A Delsarte–Yudin test of the axes through an eigenspace embedding of the Hoffman–Singleton graph as a ground state of 1/r⁴ on ℝP²⁰

N = 50 undirected axes in ℝ²¹ act as classical particles. Two at an angle θ have the distance r = sin θ. The energy E sums 1/r⁴ over all 1225 pairs, and E₀ is its minimum. The candidate is the axes through the vertices of the Hoffman–Singleton graph, which is distance-regular with intersection array {7, 6; 1, 1}, projected on the eigenspace −3 of its adjacency matrix and normalized.

Bounds are rounded outwards (lower ones down, upper ones up). Unlike other decimals, differences from a bound (also as percentages) use its printed value.

A vertex has 7, 42 others at graph distances 1, 2. The eigenvalue equation for the inner products t_i at distance i reads 7t₁ = −3, 1 + 6t₂ = −3t₁, so they are −3/7, 1/21. Their squares sum to 50/21 over all vertices, which confirms the dimension 50/(50/21) = 21. For axes these inner products are squared.

With t = cos²θ, a pair has f(t) = 1/(1 − t)². The zonal polynomials of ℝP²⁰ are P₁ = (21t − 1)/20, P₂ = (575t² − 138t + 3)/440, P₃ = (1305t³ − 675t² + 75t − 1)/704, … Decimals are calculated from unrounded values, and then rounded.
t | partners n | f | P₁ | P₂ | P₃
1/441 | 42 | 194481/193600 | −1/21 | 1189/194481 | −0.0011838
9/49 | 7 | 2401/1600 | 1/7 | −177/26411 | −3511/1294139
So E/N = ½ Σ n f = 10201849/387200. The candidate's structure factors S_k = 1 + Σ n P_k are S₁ = 0, S₂ = 123250/101871, S₃ = 664100/713097, so it's a 1-design. Any configuration's S_k are sums of squares, and for h = Σ c_k P_k,
2E/N = 50c₀ − h(1) + Σ n (f − h) + Σ_(k≥1) c_k S_k.
A bound needs h ≤ f and c₁, c₂, … ≥ 0.

Interpolating f at its own 1/441, 1/441, 9/49, 9/49 gives Newton coefficients 194481/193600, 2.01367, 3.9742, 6.71502, and h = 1.12047 + 2.95184 P₁ + 4.73184 P₂ + 3.62251 P₃. It proves E₀/N ≥ 21.798, and misses the candidate by (c₂S₂ + c₃S₃)/2 ≈ 4.55.

With S₁ = 0 the 49 partners have the mean t = 29/1029, so Jensen's inequality suggests a tangent nearby. At t = 1/30, f = 900/841 and f′ = 54000/24389, so the tangent is h = 188100/170723 + (360000/170723) P₁. The slack f − h = (900/24389)(t − 1/30)²(89 − 60t)/(1 − t)² is nonnegative on [0, 1). Hence E₀/N ≥ (50c₀ − h(1))/2 = (50 × 188100/170723 − 2700/841)/2, and
25.939 ≤ E₀/N ≤ 26.348.

These bounds differ by 0.409, which is 36% of the 1.13 saved over random positions. Of the slack, 16.3% comes from t = 1/441 and 83.7% from t = 9/49. The candidate is not a ground state: numerical descent reaches a verified E/N ≤ 25.949, which is below the candidate's E/N by 0.399, or 98% of the gap. So 25.939 ≤ E₀/N ≤ 25.949.